The monomer–dimer gas on a three-dimensional net with coordination 2, 3 and 6

The infinite net has sites A, B, C and D in each cell (r₁,r₂,r₃). The bonds are A–B, A–D, A–D(0,0,−1), B–C, B–D(0,1,0), C–D, D–D(1,0,0) and their translates, where a bare letter means cell 0. Dimers cover bonds, no two sharing a site, with activity z = 1/2. Bound the pressure p = lim (ln Z)/N per site.

Bounds are rounded outwards (lower ones down, upper ones up). Gaps and percentages come from the printed numbers.

By Heilmann–Lieb the matching polynomial's roots are real, with squares x ≤ 4(6 − 1) = 20. So p is the mean of g(x) = ½ ln(1 + (1/2)x), whose derivatives alternate in sign. By Godsil, ⟨xᵏ⟩ counts closed walks of length 2k on the tree of self-avoiding paths.

From A, the paths of 1, 2, … steps number 3, 12, 36, 90, 260, and the closed walks of 2, 4, … steps 3, 3² + 2 + 2×5 = 21, 3³ + 2×3×12 + 2² + 2×5² + 36 = 189, then 1905 and 20409.
From B, the paths of 1, 2, … steps number 3, 8, 30, 84, 218, and the closed walks of 2, 4, … steps 3, 3² + 2 + 1 + 5 = 17, 3³ + 2×3×8 + 2² + 1² + 5² + 30 = 135, then 1273 and 13127.
From C, the paths of 1, 2, … steps number 2, 7, 23, 64, 187, and the closed walks of 2, 4, … steps 2, 2² + 2 + 5 = 11, 2³ + 2×2×7 + 2² + 5² + 23 = 88, then 833 and 8588.
From D, the paths of 1, 2, … steps number 6, 17, 43, 124, 355, and the closed walks of 2, 4, … steps 6, 6² + 3×2 + 1 + 2×5 = 53, 6³ + 2×6×17 + 3×2² + 1² + 2×5² + 43 = 526, then 5547 and 60770.
With one ring of 4 bonds per cell, the mean first departs from that on the tree of all non-reversing paths at k = 4: 4783/2 − 8×1/4 = 4779/2.

For k = 0, 1, …, the moments mₖ = ⟨xᵏ⟩ begin 1, 7/2, 51/2, 469/2, 4779/2, 51447/2, 572979/2, 6531595/2. The means of (20 − x)xᵏ begin 33/2, 89/2, 551/2, 4601/2, 44133/2, 455961/2.

A Gauss, Radau or Lobatto rule replaces the spectrum by a few weighted nodes with the same moments up to order K, fixing none, one or both ends of x's range as nodes. The others are the roots of a polynomial that is orthogonal under the weight which vanishes at those ends. The rule integrates a Hermite interpolant of g, whose remainder has one sign, so rules with a node at 0 give lower bounds and the others upper bounds.
K = 1: Lobatto gives (33/40) g(0) + (7/40) g(20), so p ≥ 0.209.
   Gauss gives g(7/2), so p ≤ 0.506.
K = 2: Radau gives (53/102) g(0) + (49/102) g(51/7), so p ≥ 0.368.
   Radau gives 0.9536 g(89/33) + (53/1142) g(20) ≈ 0.407 + 0.056, so p ≤ 0.463.
K = 3: Lobatto gives 0.4656 g(0) + 0.5205 g(551/89) + 0.01387 g(20) ≈ 0 + 0.3669 + 0.0166, so p ≥ 0.383.
   Gauss, from the roots of 53x² − 581x + 682, gives 0.7390 g(1.337) + 0.2610 g(9.625) ≈ 0.189 + 0.230, so p ≤ 0.419.
K = 4: Radau, from the roots of 341x² − 4767x + 11884, gives 0.32775 g(0) + 0.49629 g(3.247) + 0.17596 g(10.73) ≈ 0 + 0.239 + 0.163, so p ≥ 0.402.
   Radau, from the roots of 5131x² − 51397x + 52944, gives 0.7015 g(1.166) + 0.29486 g(8.8512) + 0.003615 g(20) ≈ 0.1611 + 0.2493 + 0.0043, so p ≤ 0.415.
K = 5: Lobatto, from the roots of 52944x² − 696343x + 1574041, gives 0.3040 g(0) + 0.4957 g(2.900) + 0.1993 g(10.25) + 0.0009505 g(20) ≈ 0 + 0.2221 + 0.1806 + 0.0011, so p ≥ 0.4038.
   Gauss, from the roots of 1558x³ − 26995x² + 111465x − 67106, gives 0.560343 g(0.72352) + 0.310454 g(5.2380) + 0.129203 g(11.365) ≈ 0.0865 + 0.1997 + 0.1227, so p ≤ 0.4089.
K = 6: Radau, from the roots of 12905x³ − 266601x² + 1524387x − 2054409, gives 0.2391 g(0) + 0.4522 g(1.950) + 0.2100 g(6.933) + 0.09870 g(11.78) ≈ 0 + 0.1539 + 0.1571 + 0.0952, so p ≥ 0.4062.
   Radau, from the roots of 9570485x³ − 157413717x² + 600452629x − 325428103, gives 0.53103 g(0.64758) + 0.322032 g(4.753) + 0.146682 g(11.0472) + 0.000252553 g(20) ≈ 0.07448 + 0.19593 + 0.13755 + 0.00030, so p ≤ 0.4083.

Gaps are relative to the last row's midpoint, p ≈ 0.407, and some odd K are skipped.
K | p ≥ | p ≤ | gap/p
6 | 0.4062 | 0.4083 | 0.52%
7 | 0.40650 | 0.40734 | 0.21%
8 | 0.40689 | 0.40724 | 0.086%
10 | 0.406998 | 0.407060 | 0.015%
12 | 0.407018 | 0.407030 | 0.0029%
14 | 0.4070221 | 0.4070243 | 0.00054%
These rules and 14 exact moments took 1 s. The Mayer series begins 7/8 − 51/32 + 469/96 − 4779/256 ≈ −14.50, with growing terms. At K = 8, knowing only x ≤ 40 gives p ≤ 0.40729, and having no ceiling p ≤ 0.40734, which multiply the gap by 1.1 and 1.3.

The covered share of the sites is ρ = ⟨zx/(1 + zx)⟩. Its derivatives in x alternate too, and the rules without the top node are Padé approximants. These are the first few.
ρ ≤ 7z/(2 + 7z) ≤ 0.6364
ρ ≥ 49z/(14 + 102z) ≥ 0.3769
ρ ≤ (371z + 1364z²)/(106 + 1162z + 1364z²) ≤ 0.5122
ρ ≥ (2387z + 15978z²)/(682 + 9534z + 23768z²) ≥ 0.4554
ρ ≤ (10906z + 109507z² + 134212z³)/(3116 + 53990z + 222930z² + 134212z³) ≤ 0.4834
K = 14 gives 0.474758 ≤ ρ ≤ 0.474782. The Bethe approximation, which ignores rings, gives p ≈ 0.40670, and that lies 0.079% of p below the lower bound.